Ground-state energy of soft matter on a line with the dome-shaped repulsion max(0, 1 − (r/1.8)²)²

Identical classical particles lie on a line at mean density 1, with the pair energy v(r) = max(0, 1 − (r/1.8)²)². They may coincide. Bound e₀, the infimum of the energy per particle e over all periodic configurations, with any cell and any number of particles in it.

Bounds are rounded outwards (lower ones down, upper ones up) after allowing for numerical error, which can move even a round value. Unless stated otherwise, gaps come from the printed bounds, and shares of the gap are rounded so that they add up.

Poisson summation gives, for any smooth and rapidly falling radial h,
e = [ĥ(0) − h(0)]/2 + ½ Σ n (v − h)(r) + ½ Σ m ĥ(k),
where n is the mean number of partners at distance r, m ≥ 0 is the Bragg intensity at |k| > 0 (1 for each reciprocal vector of a lattice), and transforms use exp(−2πik·x). The first term is Cohn and Kumar's bound if h ≤ v and ĥ ≥ 0. Numerically v̂(0) = 1.920, and v̂ dips to −0.079 at k = 0.62, so h = v isn't allowed. The evenly spaced crystal has its first Bragg shell at 1.000, and putting that at the dip would take (1.000/0.62) = 1.6 particles per site.

The best trial crystal from a wider scan, and four of its rivals, with each pair on a site costing v(0) = 1. Both v and e use the unrounded r, and e covers all shells, with the tail bounded.
crystal | per site | first three r (n) on other sites | v(r) | e, at most
trimerized (gaps 9:9:2) | 1 | 0.3 (0.67), 1.35 (1.33), 1.65 (1.33) | 0.945, 0.191, 0.0255 | 0.4597
evenly spaced | 1 | 1 (2), 2 (2), 3 (2) | 0.478, 0, 0 | 0.478
evenly spaced | 2 | 2 (4), 4 (4), 6 (4) | 0, 0, 0 | 0.501
evenly spaced | 3 | 3 (6), 6 (6), 9 (6) | 0, 0, 0 | 1.001
evenly spaced | 4 | 4 (8), 8 (8), 12 (8) | 0, 0, 0 | 1.51
Thick alternating slabs of two crystals do better: evenly spaced with 2 per site (volume 0.86 per particle, e ≤ 0.51511) and evenly spaced with 1 per site (volume 1.42 per particle, e ≤ 0.14263). The lever rule gives them 3/4 and 1/4 of the particles, so e₀ ≤ 0.4220.

A certificate of degree 3. With x = 0.3πr² and y = πk²/0.3, the transform takes x, x², x³ times e⁻ˣ to 0.5 − y, 0.75 − 3y + y², 1.875 − 11.25y + 7.5y² − y³ times 0.3^(−1/2) e⁻ʸ. So
h = (0.998 + 0.075x + 0.0504x² − 0.0709x³) e⁻ˣ has
ĥ = 0.3^(−1/2) (0.9403625 + 0.571425y − 0.48135y² + 0.0709y³) e⁻ʸ.
Interval arithmetic proves h ≤ v and ĥ ≥ 0. It's nearly tight at r = 0 (v = 1.000, h = 0.9980), r = 1.65 (v = 0.02551, h = 0.02494) and k = 0.62 (ĥ = 0.0021). With ĥ(0) = 1.7169 it gives e₀ ≥ 0.359.

Higher degrees, verified in the same way, with the best of five widths. Gaps are relative to the upper bound. The shells (uncertified) are the first with a weight over 0.001 in the relaxed optimum, the cheapest n, m ≥ 0 that obey Poisson's formula to that degree. No configuration need have them.
degree | x/πr² | r (n) | k (m) | lower bound | gap | seconds (for that width)
3 | 0.3 | 0 (0.64), 1.647 (3.35) | 0.615 (2.08) | 0.3630 | 14% | 0.07
7 | 0.3 | 0 (0.65), 1.655 (3.31), 3.31 (3.32) | 0.604 (2), 1.21 (2.05) | 0.3670 | 13% | 0.2
15 | 0.8 | 0 (0.65), 1.654 (3.31), 3.31 (3.31) | 0.604 (2), 1.209 (2) | 0.3670 | 13% | 0.3
Degrees 27 and 41 gave no better verified bound. So 0.3670 ≤ e₀ ≤ 0.4220.

The gap, from unrounded values, shell by shell in the best trial state (within a slab, m is multiplied by its density):
crystal, per site | shell | n or m | share of gap
evenly spaced, 2 | r = 0 | 1 | under 0.1%
evenly spaced, 2 | r = 1.72 | 4 | 2.2%
evenly spaced, 2 | k = 0.581 | 2.33 | 1.7%
evenly spaced, 2 | k = 1.163 | 2.33 | 3.8%
evenly spaced, 1 | r = 1.42 | 2 | 3.1%
evenly spaced, 1 | r = 2.84 | 2 | 2.4%
evenly spaced, 1 | k = 0.704 | 1.41 | 0.8%
evenly spaced, 1 | k = 1.408 | 1.41 | 8.1%
The density difference between the slabs, which is intensity near k = 0, supplies 76.0%. Farther shells supply 1.9%.

The last h also proves e₀ ≥ 0.867ρ − 0.5 at every density ρ. If no two particles are closer than r₀, h ≤ v is only needed beyond it, and degree 41 gives e ≥ 0.3932 for r₀ = 0.3, e ≥ 0.4144 for r₀ = 0.5 and e ≥ 0.4273 for r₀ = 0.7. So no configuration that keeps all particles 0.7 apart can reach e₀.

The relaxed optimum ignores that particles are indivisible. Its shells, unrounded, give the count X in a random interval of length 1.6 the variance 0.087, but an integer with that mean has at least 0.24. Averaging (X − 1)(X − 2) ≥ 0 gives Yamada's condition Σ n γ(r) ≥ 1.2, where γ is the overlap of two such windows, which ends at r = 1.6. So h + λγ ≤ v adds 0.6λ to the bound. With λ ≈ 0.37 and a new h of degree 15, 0.3802 ≤ e₀ ≤ 0.4220, which closes 24% of the gap. The first shells move to r (n) = 0 (0.75), 1.75 (3.5), 3.499 (3.51).